Three lower bounds compared for a well between two plateaus

(a) A particle on the line has H = −d²/dx² + V with V = 8 tanh⁴x + tanh x (ħ²/2m = 1). E₀ is its lowest energy. Bound E₀ by a solvable potential, by a factorization and by Temple's inequality.
(b) As in (a), with V = 60 tanh⁴x + tanh x.

Bounds are rounded outwards (lower ones down, upper ones up), and energy variances are rounded up. Gaps, percentages and ratios of misses come from the rounded numbers as printed.

(a) Put t = tanh x ∈ (−1, 1), so that t′ = 1 − t² and V = 8t⁴ + t, which tends to 7 on the left and 9 on the right.

The Rosen–Morse potential V₀ = 15t²/4 + t has levels eₙ = 15/4 − (3/2 − n)² − (1/4)/(3/2 − n)² while 3/2 − n > √2/2, and a continuum from 11/4. Since
  V − V₀ + 225/512 = 8t⁴ − 15t²/4 + 225/512 = 8(t² − 15/64)² ≥ 0
min–max gives E₀ ≥ 25/18 − 225/512 = 4375/4608.

For real W(x), integrating ‖ψ′ + Wψ‖² by parts gives H = A†A + U, with A = d/dx + W and U = V + W′ − W². As A†A ≥ 0, E₀ ≥ inf U, and a number lies under U if the difference can be written with no negative term. With W = kt³ + bt + a, U = −k²t⁶ + (−2bk − 3k + 8)t⁴ − 2akt³ + (−b² − b + 3k)t² + (1 − 2ab)t + b − a², and inf U is largest near a = 0.288, b = 1.50 and k = 0.988. For W = t³ + 37t/25 + 7/25,
  W′ = −3t⁴ + 38t²/25 + 37/25 and W² = t⁶ + 74t⁴/25 + 14t³/25 + 1369t²/625 + 518t/625 + 49/625
  U = −t⁶ + 51t⁴/25 − 14t³/25 − 419t²/625 + 107t/625 + 876/625
  U − 261/200 = (t + 2/5)²[(t − 3/5)²[(1 − t)(t + 7/5) + 1/25] + (713/8375 − 8t/125)] + (1058/41875)(t − 17/460)² ≥ 0
so E₀ ≥ 261/200 = 1.305.

Let E₁ be the bottom of the rest of the spectrum. The Rosen–Morse potential V₀ = 70t²/9 + 7t/9 has levels eₙ = 70/9 − (7/3 − n)² − (49/324)/(7/3 − n)² while 7/3 − n > √14/6, and a continuum from 7. Since
  V − V₀ + 17/8 = 8t⁴ − 70t²/9 + 2t/9 + 17/8 = 8(t² − 1/2)² + (2/9)(t + 1/2)² + 5/72 ≥ 0
min–max gives E₁ ≥ 3407/576 − 17/8 = 2183/576 > 11/3. If E₁ ≥ ρ, then (H − E₀)(H − ρ) ≥ 0, so a state of mean energy η < ρ and variance σ² gives Temple's bounds η − σ²/(ρ − η) ≤ E₀ ≤ η.

For ψ = φ = e^(−x/4) sech²x, (H − 31/16)ψ = (8t⁴ − 6t²)φ. Averaging over the normalized φ², (n + 4)⟨tⁿ⁺¹⟩ = n⟨tⁿ⁻¹⟩ − (1/2)⟨tⁿ⟩, so ⟨t²⟩ = 17/80, ⟨t⁴⟩ = 61/640, ⟨t⁶⟩ = 225/4096 and ⟨t⁸⟩ = 5907/163840. Then
  (ψ, (H − 31/16)ψ) = ⟨8t⁴ − 6t²⟩ = 61/80 − 51/40 = −41/80
  ‖(H − 31/16)ψ‖² = ⟨64t⁸ − 96t⁶ + 36t⁴⟩ = 5907/2560 − 675/128 + 549/160 = 1191/2560
so η = 31/16 − 41/80 = 57/40 and σ² = 1191/2560 − (41/80)² < 0.203. Thus E₀ ≥ 57/40 − 0.203/(11/3 − 57/40) = 71793/53800 > 1.334.

So 1.334 ≤ E₀ ≤ 1.425, a gap of 5.5% of the zero-point energy (1.65). Numerically (uncertified) E₀ ≈ 1.4091. On the same scale the lower bounds 0.949, 1.305 and 1.334 miss it by 28%, 6.3% and 4.6%, and the upper by 0.96%. Here Temple's inequality comes 0.1041/0.0751 ≈ 1.4 times closer than the factorization.

(b) Put t = tanh x ∈ (−1, 1), so that t′ = 1 − t² and V = 60t⁴ + t, which tends to 59 on the left and 61 on the right.

The Rosen–Morse potential V₀ = 130t²/9 + 10t/9 has levels eₙ = 130/9 − (10/3 − n)² − (25/81)/(10/3 − n)² while 10/3 − n > √5/3, and a continuum from 40/3. Since
  V − V₀ + 1 = 60t⁴ − 130t²/9 − t/9 + 1 = 60(t² − 1/8)² + (5/9)(t − 1/10)² + 41/720 ≥ 0
min–max gives E₀ ≥ 119/36 − 1 = 83/36.

With W = bt³ + at, U = −b²t⁶ + (−2ab − 3b + 60)t⁴ + (−a² − a + 3b)t² + t + a, and inf U is largest near a = 3.31 and b = 4.18. For W = 4t³ + 10t/3,
  W′ = −12t⁴ + 26t²/3 + 10/3 and W² = 16t⁶ + 80t⁴/3 + 100t²/9
  U = −16t⁶ + 64t⁴/3 − 22t²/9 + t + 10/3
  U − 89/30 = −16t⁶ + 64t⁴/3 − 22t²/9 + t + 11/30 = (t + 1/3)²[(t − 1/3)²[16(t + 1)(1 − t) + 16/9] + 301/1242] + (605/414)(t + 142/495)² ≥ 0
so E₀ ≥ 89/30 > 2.96.

The Rosen–Morse potential V₀ = 30t² + 5t/3 has levels eₙ = 30 − (5 − n)² − (25/36)/(5 − n)² while 5 − n > √30/6, and a continuum from 85/3. Since
  V − V₀ + 9/2 = 60t⁴ − 30t² − 2t/3 + 9/2 = 60(t² − 1/4)² + (3/4 − 2t/3) ≥ 0
min–max gives E₁ ≥ 8039/576 − 9/2 = 5447/576 > 28/3.

For ψ = φ = (sech x)^(9/2), (H − 9/2)ψ = (60t⁴ − 99t²/4 + t)φ. Averaging over the normalized φ², (n + 9)⟨tⁿ⁺¹⟩ = n⟨tⁿ⁻¹⟩, so ⟨t⟩ = 0, ⟨t²⟩ = 1/10, ⟨t³⟩ = 0, ⟨t⁴⟩ = 1/40, ⟨t⁵⟩ = 0, ⟨t⁶⟩ = 1/112 and ⟨t⁸⟩ = 1/256. Then
  (ψ, (H − 9/2)ψ) = ⟨60t⁴ − 99t²/4 + t⟩ = 3/2 − 99/40 = −39/40
  ‖(H − 9/2)ψ‖² = ⟨3600t⁸ − 2970t⁶ + 120t⁵ + 9801t⁴/16 − 99t³/2 + t²⟩ = 225/16 − 1485/56 + 9801/640 + 1/10 = 2651/896
so η = 9/2 − 39/40 = 141/40 and σ² = 2651/896 − (39/40)² < 2.01. Thus E₀ ≥ 141/40 − 2.01/(28/3 − 141/40) = 88629/27880 > 3.17.

So 3.17 ≤ E₀ ≤ 3.53, a gap of 10% of the zero-point energy (3.58). Numerically (uncertified) E₀ ≈ 3.460. On the same scale the lower bounds 2.30, 2.96 and 3.17 miss it by 32%, 14% and 8.1%, and the upper by 2.0%. Here Temple's inequality comes 0.5/0.29 ≈ 1.7 times closer than the factorization.